Which orbitals need the T2′ condition

Example 1: disulfur monoxide with its O–S2 bond stretched to 1.65 Å, in 6-31G

Disulfur monoxide (OS₂, SMILES O=S=S, with its heavy atoms numbered from the left), with its O–S2 bond stretched from 1.45 to 1.65 Å. Its nuclei are fixed at these points, in Å:
O −0.708 −1.632 0
S2 0.488 −0.495 0
S3 −0.134 1.31 0
We keep 18 electrons in 24 localized RHF/6-31G orbitals, and freeze 22 core electrons. Filled in Hartree–Fock: 1 = s(O), 2 = p(O), 3 = σ(O–S2), 4 = πz(O–S2), 5 = sp(S2), 6 = σ(S2–S3), 7 = πz(S2–S3), 8 = s(S3), 9 = p(S3). Empty: 10 = σ*(O–S2), 11 = πz*(O–S2–S3), 12 = σ*(S2–S3). Outer (empty, and beyond the valence shells): 13–16 = s, px, py, pz on O; 17–20 = s, px, py, pz on S2; 21–24 = s, px, py, pz on S3.

H is the Hamiltonian in these orbitals, defined by its integrals rounded to doubles, and E₀ is its lowest singlet energy, in this finite basis and not the continuum. Energies are in millihartree, measured from the Hartree–Fock energy, rounded to −869.62437 hartree. Hartree–Fock means the solution that our iterations reach, which need not be the lowest. Bounds are proved, rounding errors included, and other numbers are only computed. The bounds are rounded outwards, and the windows between them come from the printed numbers, as do percentages. A solve can stop short of its optimum, usually by under 0.1 millihartree, so two solves of the same program can differ slightly.

A lower bound L comes from a semidefinite program that writes H − L as a sum of squares, plus terms that vanish at this electron number and spin. The P, Q and G conditions supply the squares O†O in which O is a sum of terms a_p a_q (P), of terms a†_p a†_q (Q), or of terms a†_p a_q and a constant (G). The T2′ condition supplies (C + u)†(C + u) + (C + v)(C + v)†, whose three-body parts cancel. Here C is a sum of cubic terms a†_p a_q a_r, and u and v are sums of single annihilators. We use the doublet part of T2′, in which C has spin ½ and is a sum of terms E_pq a_r, where E_pq = a†_p↑ a_q↑ + a†_p↓ a_q↓. The dual program minimizes the energy over one- and two-electron density matrices that give the vanishing terms a zero mean and no allowed square a negative one. No real state need have these relaxed density matrices. A square's mean is a quadratic form in its coefficients, so each condition says that this form's matrix has no negative eigenvalue. To write it, we normal-order the terms with respect to Hartree–Fock, and count distinct products of spin-orbital operators as orthonormal.

An upper bound comes from a trial state, for which we try two or more choices of orbitals and starting point, suggested by a rough solve with T2′, and keep the most promising. Apart from the bound, we compute the state's second-order perturbation correction, from a random sample of its terms if there are too many to sum.

A selected-CI trial state of about 2 million determinants in localized orbitals gives E₀ ≤ −313.7, and second-order perturbation theory would lower its energy by 2.2. P, Q and G give E₀ ≥ −400.5, so the window between the bounds is 86.8 wide.

The whole T2′ matrix has rows for 24³ = 13824 index triples pqr. It gives E₀ ≥ −320.9, a window of 7.2. To see which orbitals it needs, we now allow only the triples with at least two indices in a set A, and let u and v range over all orbitals. Each round tries adding each group of orbitals to A, and also loosening the rule so that a triple needs one index fewer in A, and keeps the change that gains most per new triple. We stop once we have 94% of the whole matrix's gain or 70% of its triples, or when only one group is left. A group's change in occupation is the sum of |occupation − Hartree–Fock occupation| over its orbitals.
group | orbitals | change in occupation in the trial state | in the relaxed density matrices of P, Q and G
filled(O) | 1, 2 | 0.059 | 0.115
σ(O–S2) | 3, 10 | 0.162 | 0.205
πz(O–S2) | 4 | 0.195 | 0.224
sp(S2) | 5 | 0.029 | 0.055
σ(S2–S3) | 6, 12 | 0.099 | 0.134
πz(S2–S3) | 7 | 0.095 | 0.116
filled(S3) | 8, 9 | 0.061 | 0.119
πz(O–S2–S3) | 11 | 0.271 | 0.361
outer s(O) | 13 | 0.009 | 0.014
outer p(O) | 14–16 | 0.034 | 0.046
outer s(S2) | 17 | 0.008 | 0.018
outer p(S2) | 18–20 | 0.018 | 0.036
outer s(S3) | 21 | 0.008 | 0.017
outer p(S3) | 22–24 | 0.021 | 0.037

Before trying a change, we find the lowest and the fifth-lowest eigenvalue of the enlarged T2′ matrix at the present relaxed density matrices, in thousandths. A negative eigenvalue is a violation, and any above −0.05 is shown as 0. We also find the excess pair energy: how much lower the relaxed density matrices put the mean of H's double excitations ij → ab, from occupied to empty orbitals, than the trial state does. It counts the excitations whose four indices would contain an allowed triple for the first time. We leave it out where it is negligible for every change, and altogether if the relaxed one-electron density matrix, with either none or all of the triples, is far from the trial state's.

We start with πz(O–S2–S3), where the trial state changes the occupations most. That allows 1³ + 3·1²·23 = 70 triples and gives E₀ ≥ −400.5, a window of 86.8.

Round 1, with A = {11}.
change | new triples | lowest eigenvalue | fifth | excess pair energy
filled(O) | 524 | −1.4 | −0.2 | 12.0
σ(O–S2) | 524 | −3.0 | −1.6 | 16.9
πz(O–S2) | 202 | −1.5 | 0 | 6.1
sp(S2) | 202 | −0.3 | 0 | 6.9
σ(S2–S3) | 524 | −3.3 | −1.6 | 15.5
πz(S2–S3) | 202 | −1.9 | 0 | 7.0
filled(S3) | 524 | −2.3 | −0.7 | 11.5
outer s(O) | 202 | 0 | 0 | 0.6
outer p(O) | 954 | −0.5 | −0.1 | 6.9
outer s(S2) | 202 | 0 | 0 | 1.1
outer p(S2) | 954 | −0.7 | 0 | 4.0
outer s(S3) | 202 | 0 | 0 | 1.0
outer p(S3) | 954 | −0.7 | −0.1 | 4.2
looser rule | 1587 | −14.6 | −6.4 | 11.8
Gains (here and below, from the unrounded bounds), largest first: looser rule 3.0, filled(S3) 0.22, σ(S2–S3) 0.20, σ(O–S2) 0.19, filled(O) 0.01, πz(O–S2) 0.00, sp(S2) 0.00, πz(S2–S3) 0.00, outer s(O) 0.00, outer p(O) 0.00, outer s(S2) 0.00, outer p(S2) 0.00, outer s(S3) 0.00, outer p(S3) 0.00.
We loosen the rule to at least one index in A, which allows 24³ − 23³ = 1657 triples and gives E₀ ≥ −397.5, a window of 83.8.

Round 2, with A = {11}.
change | new triples | lowest eigenvalue | fifth | excess pair energy
filled(O) | 2906 | −14.5 | −8.9 | 20.4
σ(O–S2) | 2906 | −27.5 | −14.0 | 24.1
πz(O–S2) | 1519 | −16.5 | −8.4 | 9.9
sp(S2) | 1519 | −16.1 | −8.7 | 10.9
σ(S2–S3) | 2906 | −24.7 | −12.3 | 22.2
πz(S2–S3) | 1519 | −16.1 | −7.5 | 7.9
filled(S3) | 2906 | −16.8 | −10.9 | 16.5
outer s(O) | 1519 | −5.3 | −2.8 | 9.8
outer p(O) | 4167 | −9.3 | −5.5 | 18.1
outer s(S2) | 1519 | −6.4 | −3.6 | 6.7
outer p(S2) | 4167 | −10.1 | −5.3 | 13.0
outer s(S3) | 1519 | −6.0 | −3.7 | 6.0
outer p(S3) | 4167 | −10.2 | −5.7 | 11.1
Gains, largest first: σ(O–S2) 20.9, σ(S2–S3) 18.7, filled(O) 16.0, filled(S3) 15.2, outer p(O) 11.1, πz(O–S2) 9.7, sp(S2) 9.4, πz(S2–S3) 8.6, outer p(S2) 8.6, outer p(S3) 8.2, outer s(S2) 3.4, outer s(O) 3.0, outer s(S3) 2.7.
We add σ(O–S2), which allows 24³ − 21³ = 4563 triples and gives E₀ ≥ −376.7, a window of 63.0.

Round 3, with A = {3, 10, 11}.
change | new triples | lowest eigenvalue | fifth | excess pair energy
filled(O) | 2402 | −9.8 | −5.4 | 11.7
πz(O–S2) | 1261 | −8.3 | −4.5 | 7.3
sp(S2) | 1261 | −11.4 | −5.0 | 6.2
σ(S2–S3) | 2402 | −21.2 | −8.9 | 14.5
πz(S2–S3) | 1261 | −10.2 | −5.3 | 6.4
filled(S3) | 2402 | −13.7 | −7.4 | 12.2
outer s(O) | 1261 | −3.8 | −2.4 | 6.8
outer p(O) | 3429 | −7.4 | −4.3 | 11.8
outer s(S2) | 1261 | −4.6 | −2.9 | 4.4
outer p(S2) | 3429 | −7.9 | −4.0 | 7.9
outer s(S3) | 1261 | −5.6 | −3.2 | 5.3
outer p(S3) | 3429 | −9.1 | −4.4 | 9.9
Gains, largest first: σ(S2–S3) 19.5, filled(O) 16.5, filled(S3) 15.3, outer p(O) 13.8, outer p(S2) 9.8, sp(S2) 9.7, outer p(S3) 9.2, πz(O–S2) 8.9, πz(S2–S3) 8.2, outer s(O) 5.4, outer s(S2) 4.8, outer s(S3) 3.9.
We add σ(S2–S3), which allows 24³ − 19³ = 6965 triples and gives E₀ ≥ −357.1, a window of 43.4.

Round 4, with A = {3, 6, 10–12}.
change | new triples | lowest eigenvalue | fifth | excess pair energy
filled(O) | 1946 | −7.4 | −4.3 | 9.6
πz(O–S2) | 1027 | −6.0 | −3.0 | 6.4
sp(S2) | 1027 | −6.2 | −2.5 | 3.1
πz(S2–S3) | 1027 | −6.7 | −3.1 | 4.3
filled(S3) | 1946 | −8.3 | −4.4 | 5.9
outer s(O) | 1027 | −3.4 | −1.8 | 5.8
outer p(O) | 2763 | −6.5 | −3.8 | 10.4
outer s(S2) | 1027 | −3.3 | −1.7 | 3.0
outer p(S2) | 2763 | −5.5 | −2.7 | 4.6
outer s(S3) | 1027 | −4.2 | −2.0 | 3.5
outer p(S3) | 2763 | −6.7 | −3.5 | 5.3
Gains, largest first: filled(O) 13.9, outer p(O) 12.6, filled(S3) 10.4, πz(O–S2) 8.0, outer p(S3) 7.8, outer p(S2) 7.1, πz(S2–S3) 6.6, sp(S2) 6.1, outer s(O) 4.8, outer s(S2) 3.9, outer s(S3) 3.8.
We add πz(O–S2), which allows 24³ − 18³ = 7992 triples and gives E₀ ≥ −349.1, a window of 35.4.

Round 5, with A = {3, 4, 6, 10–12}.
change | new triples | lowest eigenvalue | fifth | excess pair energy
filled(O) | 1736 | −6.4 | −3.4 | 6.8
sp(S2) | 919 | −5.8 | −2.1 | 2.9
πz(S2–S3) | 919 | −5.3 | −2.4 | 4.0
filled(S3) | 1736 | −7.5 | −4.2 | 5.7
outer s(O) | 919 | −2.4 | −1.6 | 3.7
outer p(O) | 2457 | −4.7 | −2.6 | 6.3
outer s(S2) | 919 | −2.9 | −1.5 | 2.3
outer p(S2) | 2457 | −5.0 | −2.3 | 3.8
outer s(S3) | 919 | −3.9 | −1.9 | 3.2
outer p(S3) | 2457 | −6.0 | −2.6 | 5.0
Gains, largest first: filled(O) 13.2, filled(S3) 9.6, outer p(O) 9.3, outer p(S3) 7.3, outer p(S2) 6.1, πz(S2–S3) 6.0, sp(S2) 5.7, outer s(O) 4.4, outer s(S3) 3.7, outer s(S2) 3.3.
We add filled(O), which allows 24³ − 16³ = 9728 triples and gives E₀ ≥ −335.9, a window of 22.2.

So 70% of the triples gain 64.6 of the possible 79.6, or 81%.

Example 2: carbon disulfide with its S1–C–S3 angle at 155°, in 6-31G

The definitions and methods carry over from above, with every symbol now referring to this example.

Carbon disulfide (CS₂, SMILES S=C=S, with its heavy atoms numbered from the left), with its S1–C–S3 angle set to 155°. Its nuclei are fixed at these points, in Å:
S1 0 −1.513 0.053
C 0 0 −0.283
S3 0 1.513 0.053
We keep 16 electrons in 24 localized RHF/6-31G orbitals, and freeze 22 core electrons. Filled in Hartree–Fock: 1 = s(S1), 2 = σ(S1–C), 3 = π(S1–C), 4 = πx(S1–C), 5 = σ(C–S3), 6 = π(C–S3), 7 = πx(C–S3), 8 = s(S3). Empty: 9 = σ*(S1–C), 10 = πx*(S1–C–S3), 11 = π*(S1–C–S3), 12 = σ*(C–S3). Outer (empty, and beyond the valence shells): 13–16 = s, px, py, pz on S1; 17–20 = s, px, py, pz on C; 21–24 = s, px, py, pz on S3.

Energies are in millihartree, measured from the Hartree–Fock energy, rounded to −832.77220 hartree.

A selected-CI trial state of about 1 million determinants in localized orbitals gives E₀ ≤ −233.3, and second-order perturbation theory would lower its energy by 1.8. P, Q and G give E₀ ≥ −311.8, so the window between the bounds is 78.5 wide.

The whole T2′ matrix has rows for 24³ = 13824 index triples pqr. It gives E₀ ≥ −238.1, a window of 4.8. To see which orbitals it needs, we now allow only the triples with at least two indices in a set A, and let u and v range over all orbitals. Each round tries adding each group of orbitals to A, and keeps the change that gains most. Where two tries are the same up to symmetry, we may solve just one.
group | orbitals | change in occupation in the trial state | in the relaxed density matrices of P, Q and G
s(S1) | 1 | 0.019 | 0.029
σ(S1–C) | 2, 9 | 0.063 | 0.084
π(S1–C) | 3, 4 | 0.120 | 0.176
σ(C–S3) | 5, 12 | 0.063 | 0.084
π(C–S3) | 6, 7 | 0.120 | 0.176
s(S3) | 8 | 0.019 | 0.029
π(S1–C–S3) | 10, 11 | 0.203 | 0.252
outer(S1) | 13–16 | 0.026 | 0.053
outer(C) | 17–20 | 0.016 | 0.029
outer(S3) | 21–24 | 0.026 | 0.053

Round 1, with A empty.
change | new triples | lowest eigenvalue | fifth | excess pair energy
s(S1) | 70 | 0 | 0 | 4.5
σ(S1–C) | 272 | −3.0 | −0.9 | 13.7
π(S1–C) | 272 | −1.6 | 0 | 10.6
σ(C–S3) | 272 | −3.0 | −0.9 | 13.7
π(C–S3) | 272 | −1.6 | 0 | 10.6
s(S3) | 70 | 0 | 0 | 4.5
π(S1–C–S3) | 272 | −4.9 | 0 | 19.6
outer(S1) | 1024 | −1.8 | −0.6 | 7.5
outer(C) | 1024 | 0 | 0 | 5.6
outer(S3) | 1024 | −1.8 | −0.6 | 7.5
Gains (here and below, from the unrounded bounds), largest first: outer(S1) 0.28, outer(S3) 0.28, σ(S1–C) 0.20, σ(C–S3) 0.20, π(S1–C–S3) 0.02, s(S1) 0.00, π(S1–C) 0.00, π(C–S3) 0.00, s(S3) 0.00, outer(C) 0.00.
We add outer(S1), which allows 4³ + 3·4²·20 = 1024 triples and gives E₀ ≥ −311.6, a window of 78.3.

Round 2, with A = {13–16}.
change | new triples | lowest eigenvalue | fifth | excess pair energy
s(S1) | 526 | −4.7 | −2.6 | 6.3
σ(S1–C) | 1136 | −6.8 | −3.6 | 16.7
π(S1–C) | 1136 | −6.2 | −3.5 | 12.9
σ(C–S3) | 1136 | −4.0 | −2.0 | 14.6
π(C–S3) | 1136 | −3.4 | −1.2 | 11.8
s(S3) | 526 | −0.4 | −0.1 | 4.7
π(S1–C–S3) | 1136 | −7.1 | −2.9 | 21.4
outer(C) | 2560 | −1.8 | −0.6 | 7.1
outer(S3) | 2560 | −2.4 | −1.2 | 8.1
Gains, largest first: σ(S1–C) 3.7, π(S1–C) 2.1, s(S1) 1.9, π(S1–C–S3) 1.3, σ(C–S3) 0.77, outer(C) 0.67, outer(S3) 0.64, π(C–S3) 0.36, s(S3) 0.05.
We add σ(S1–C), which allows 6³ + 3·6²·18 = 2160 triples and gives E₀ ≥ −307.8, a window of 74.5.

Round 3, with A = {2, 9, 13–16}.
change | new triples | lowest eigenvalue | fifth | excess pair energy
s(S1) | 682 | −5.2 | −4.1 | 5.0
π(S1–C) | 1424 | −9.4 | −6.0 | 11.9
σ(C–S3) | 1424 | −7.4 | −5.6 | 18.0
π(C–S3) | 1424 | −8.6 | −5.4 | 14.1
s(S3) | 682 | −1.8 | −0.7 | 5.6
π(S1–C–S3) | 1424 | −14.5 | −6.0 | 23.2
outer(C) | 3040 | −4.0 | −2.1 | 7.5
outer(S3) | 3040 | −3.4 | −2.3 | 9.1
Gains, largest first: π(S1–C–S3) 9.2, π(S1–C) 8.0, σ(C–S3) 5.0, outer(C) 4.0, s(S1) 3.9, π(C–S3) 3.5, outer(S3) 2.2, s(S3) 0.62.
We add π(S1–C–S3), which allows 8³ + 3·8²·16 = 3584 triples and gives E₀ ≥ −298.6, a window of 65.3.

Round 4, with A = {2, 9–11, 13–16}.
change | new triples | lowest eigenvalue | fifth | excess pair energy
s(S1) | 790 | −4.4 | −2.5 | 2.5
π(S1–C) | 1616 | −11.8 | −7.7 | 6.2
σ(C–S3) | 1616 | −13.9 | −7.7 | 16.8
π(C–S3) | 1616 | −13.9 | −8.6 | 10.7
s(S3) | 790 | −4.4 | −2.7 | 6.8
outer(C) | 3328 | −6.1 | −3.5 | 9.2
outer(S3) | 3328 | −8.8 | −5.1 | 10.7
Gains, largest first: σ(C–S3) 12.8, π(S1–C) 10.1, π(C–S3) 8.6, outer(C) 8.4, outer(S3) 6.0, s(S1) 4.3, s(S3) 2.3.
We add σ(C–S3), which allows 10³ + 3·10²·14 = 5200 triples and gives E₀ ≥ −285.8, a window of 52.5.

Round 5, with A = {2, 5, 9–16}.
change | new triples | lowest eigenvalue | fifth | excess pair energy
s(S1) | 850 | −4.1 | −2.5 | 2.2
π(S1–C) | 1712 | −13.2 | −8.5 | 4.8
π(C–S3) | 1712 | −13.4 | −8.5 | 9.6
s(S3) | 850 | −4.8 | −3.4 | 6.0
outer(C) | 3424 | −5.3 | −4.2 | 9.3
outer(S3) | 3424 | −12.5 | −5.9 | 11.4
Gains, largest first: outer(S3) 14.1, π(S1–C) 12.5, π(C–S3) 12.3, outer(C) 12.2, s(S3) 6.5, s(S1) 4.7.
We add outer(S3), which allows 14³ + 3·14²·10 = 8624 triples and gives E₀ ≥ −271.7, a window of 38.4.

Round 6, with A = {2, 5, 9–16, 21–24}.
change | new triples | lowest eigenvalue | fifth | excess pair energy
s(S1) | 826 | −4.1 | −2.3 | 1.8
π(S1–C) | 1616 | −11.7 | −7.5 | 5.0
π(C–S3) | 1616 | −11.7 | −7.5 | 5.0
s(S3) | 826 | −4.1 | −2.3 | 1.8
outer(C) | 3040 | −5.4 | −4.2 | 10.3
Gains, largest first: outer(C) 14.2, π(S1–C) 12.3, π(C–S3) 12.3, s(S1) 4.6, s(S3) 4.6.
We add outer(C), which allows 18³ + 3·18²·6 = 11664 triples and gives E₀ ≥ −257.5, a window of 24.2.

So 84% of the triples gain 54.3 of the possible 73.7, or 74%.

Example 3: nitrosyl chloride with its N–Cl bond stretched to 2.05 Å, in 6-31G*

The definitions and methods carry over from above, with every symbol now referring to this example.

Nitrosyl chloride (ClNO, SMILES O=NCl), with its N–Cl bond stretched from 1.79 to 2.05 Å. Its nuclei are fixed at these points, in Å:
O −0.261 −1.643 0
N 0.564 −0.824 0
Cl −0.109 1.113 0
We keep 18 electrons in 39 localized RHF/6-31G* orbitals, and freeze 14 core electrons. Filled in Hartree–Fock: 1 = sp(O), 2 = p(O), 3 = σ(O–N), 4 = πz(O–N), 5 = sp(N), 6 = σ(N–Cl), 7 = s(Cl), 8 = pz(Cl), 9 = p(Cl). Empty: 10 = σ*(O–N), 11 = πz*(O–N), 12 = σ*(O–N–Cl). Outer (empty, and beyond the valence shells): 13–21 = s, px, py, pz, dxy, dyz, dz², dxz, dx²−y² on O; 22–30 = s, px, py, pz, dxy, dyz, dz², dxz, dx²−y² on N; 31–39 = s, px, py, pz, dxy, dyz, dz², dxz, dx²−y² on Cl.

Energies are in millihartree, measured from the Hartree–Fock energy, rounded to −588.66520 hartree.

A selected-CI trial state of about 2 million determinants in localized orbitals gives E₀ ≤ −513.5, and second-order perturbation theory would lower its energy by 11.9. P, Q and G give E₀ ≥ −704.1, so the window between the bounds is 190.6 wide.

The whole T2′ matrix has rows for 39³ = 59319 index triples pqr. It gives E₀ ≥ −536.0, a window of 22.5. To see which orbitals it needs, we now allow only the triples with at least two indices in a set A, and let u and v range over all orbitals. Each round tries adding each group of orbitals to A, and also loosening the rule so that a triple needs one index fewer in A, and keeps the change that gains most per new triple.
group | orbitals | change in occupation in the trial state | in the relaxed density matrices of P, Q and G
filled(O) | 1, 2 | 0.088 | 0.169
σ(O–N) | 3, 10 | 0.061 | 0.082
πz(O–N) | 4, 11 | 0.192 | 0.367
sp(N) | 5 | 0.046 | 0.091
σ(N–Cl) | 6 | 0.103 | 0.174
filled(Cl) | 7–9 | 0.100 | 0.271
σ(O–N–Cl) | 12 | 0.145 | 0.229
outer(heavy atoms) | 13–39 | 0.174 | 0.293

Round 1, with A empty.
change | new triples | lowest eigenvalue | fifth | excess pair energy
filled(O) | 452 | −3.4 | 0 | 23.0
σ(O–N) | 452 | −2.2 | −1.1 | 21.6
πz(O–N) | 452 | −3.3 | −1.9 | 15.8
sp(N) | 115 | 0 | 0 | 11.8
σ(N–Cl) | 115 | 0 | 0 | 6.0
filled(Cl) | 999 | −7.8 | −3.9 | 34.9
σ(O–N–Cl) | 115 | 0 | 0 | 5.8
outer(heavy atoms) | 45927 | −15.0 | −4.6 | 100.4
Gains (here and below, from the unrounded bounds), largest first: outer(heavy atoms) 24.9, filled(Cl) 3.3, πz(O–N) 0.20, filled(O) 0.06, σ(O–N) 0.05, sp(N) 0.00, σ(N–Cl) 0.00, σ(O–N–Cl) 0.00.
We add filled(Cl), which allows 3³ + 3·3²·36 = 999 triples and gives E₀ ≥ −700.7, a window of 187.2.

Round 2, with A = {7–9}.
change | new triples | lowest eigenvalue | fifth | excess pair energy
filled(O) | 1676 | −4.1 | −2.2 | 26.1
σ(O–N) | 1676 | −4.0 | −2.8 | 22.9
πz(O–N) | 1676 | −12.3 | −6.5 | 21.6
sp(N) | 745 | −3.0 | −1.6 | 13.7
σ(N–Cl) | 745 | −5.7 | −4.5 | 22.6
σ(O–N–Cl) | 745 | −5.3 | −3.4 | 12.2
outer(heavy atoms) | 50301 | −21.9 | −11.2 | 79.0
looser rule | 11664 | −22.7 | −12.8 | 24.2
Gains, largest first: outer(heavy atoms) 48.7, looser rule 31.5, σ(N–Cl) 11.7, σ(O–N–Cl) 3.2, πz(O–N) 2.3, filled(O) 1.2, sp(N) 0.79, σ(O–N) 0.72.
We add σ(N–Cl), which allows 4³ + 3·4²·35 = 1744 triples and gives E₀ ≥ −689.0, a window of 175.5.

Round 3, with A = {6–9}.
change | new triples | lowest eigenvalue | fifth | excess pair energy
filled(O) | 2036 | −10.7 | −5.3 | 31.5
σ(O–N) | 2036 | −5.4 | −4.2 | 25.5
πz(O–N) | 2036 | −16.2 | −8.6 | 20.3
sp(N) | 931 | −6.4 | −4.7 | 17.6
σ(O–N–Cl) | 931 | −7.9 | −5.1 | 9.1
outer(heavy atoms) | 51111 | −18.9 | −12.3 | 68.5
looser rule | 14700 | −23.9 | −15.5 | 21.1
Gains, largest first: outer(heavy atoms) 48.8, looser rule 38.6, σ(O–N–Cl) 9.8, filled(O) 6.7, πz(O–N) 4.9, sp(N) 3.2, σ(O–N) 2.0.
We add σ(O–N–Cl), which allows 5³ + 3·5²·34 = 2675 triples and gives E₀ ≥ −679.3, a window of 165.8.

Round 4, with A = {6–9, 12}.
change | new triples | lowest eigenvalue | fifth | excess pair energy
filled(O) | 2372 | −15.0 | −8.4 | 36.2
σ(O–N) | 2372 | −8.2 | −6.1 | 26.4
πz(O–N) | 2372 | −20.6 | −12.5 | 21.1
sp(N) | 1105 | −8.8 | −5.8 | 17.1
outer(heavy atoms) | 51597 | −21.8 | −14.2 | 71.1
looser rule | 17340 | −29.6 | −18.4 | 31.0
Gains, largest first: outer(heavy atoms) 55.9, looser rule 42.4, filled(O) 9.1, πz(O–N) 8.4, sp(N) 5.0, σ(O–N) 4.2.
We add sp(N), which allows 6³ + 3·6²·33 = 3780 triples and gives E₀ ≥ −674.2, a window of 160.7.

Round 5, with A = {5–9, 12}.
change | new triples | lowest eigenvalue | fifth | excess pair energy
filled(O) | 2684 | −19.0 | −8.9 | 37.9
σ(O–N) | 2684 | −9.6 | −6.7 | 27.7
πz(O–N) | 2684 | −22.2 | −14.0 | 20.9
outer(heavy atoms) | 51759 | −18.4 | −14.9 | 61.6
looser rule | 19602 | −28.2 | −19.5 | 32.3
Gains, largest first: outer(heavy atoms) 64.7, looser rule 56.2, πz(O–N) 15.8, filled(O) 13.8, σ(O–N) 9.8.
We add πz(O–N), which allows 8³ + 3·8²·31 = 6464 triples and gives E₀ ≥ −658.4, a window of 144.9.

Round 6, with A = {4–9, 11, 12}.
change | new triples | lowest eigenvalue | fifth | excess pair energy
filled(O) | 3236 | −14.5 | −7.4 | 40.9
σ(O–N) | 3236 | −10.2 | −7.0 | 31.8
outer(heavy atoms) | 51111 | −18.5 | −14.2 | 58.2
looser rule | 23064 | −19.2 | −14.9 | 38.3
Gains, largest first: outer(heavy atoms) 85.5, looser rule 71.1, filled(O) 27.8, σ(O–N) 24.6.
We add filled(O), which allows 10³ + 3·10²·29 = 9700 triples and gives E₀ ≥ −630.6, a window of 117.1.

Round 7, with A = {1, 2, 4–9, 11, 12}.
change | new triples | lowest eigenvalue | fifth | excess pair energy
σ(O–N) | 3692 | −9.8 | −5.5 | 35.3
outer(heavy atoms) | 49167 | −17.6 | −10.1 | 30.6
looser rule | 25230 | −15.4 | −9.2 | 26.2
Gains, largest first: outer(heavy atoms) 80.3, looser rule 76.1, σ(O–N) 51.9.
We add σ(O–N), which allows 12³ + 3·12²·27 = 13392 triples and gives E₀ ≥ −578.8, a window of 65.3.

So 23% of the triples gain 125.3 of the possible 168.1, or 75%.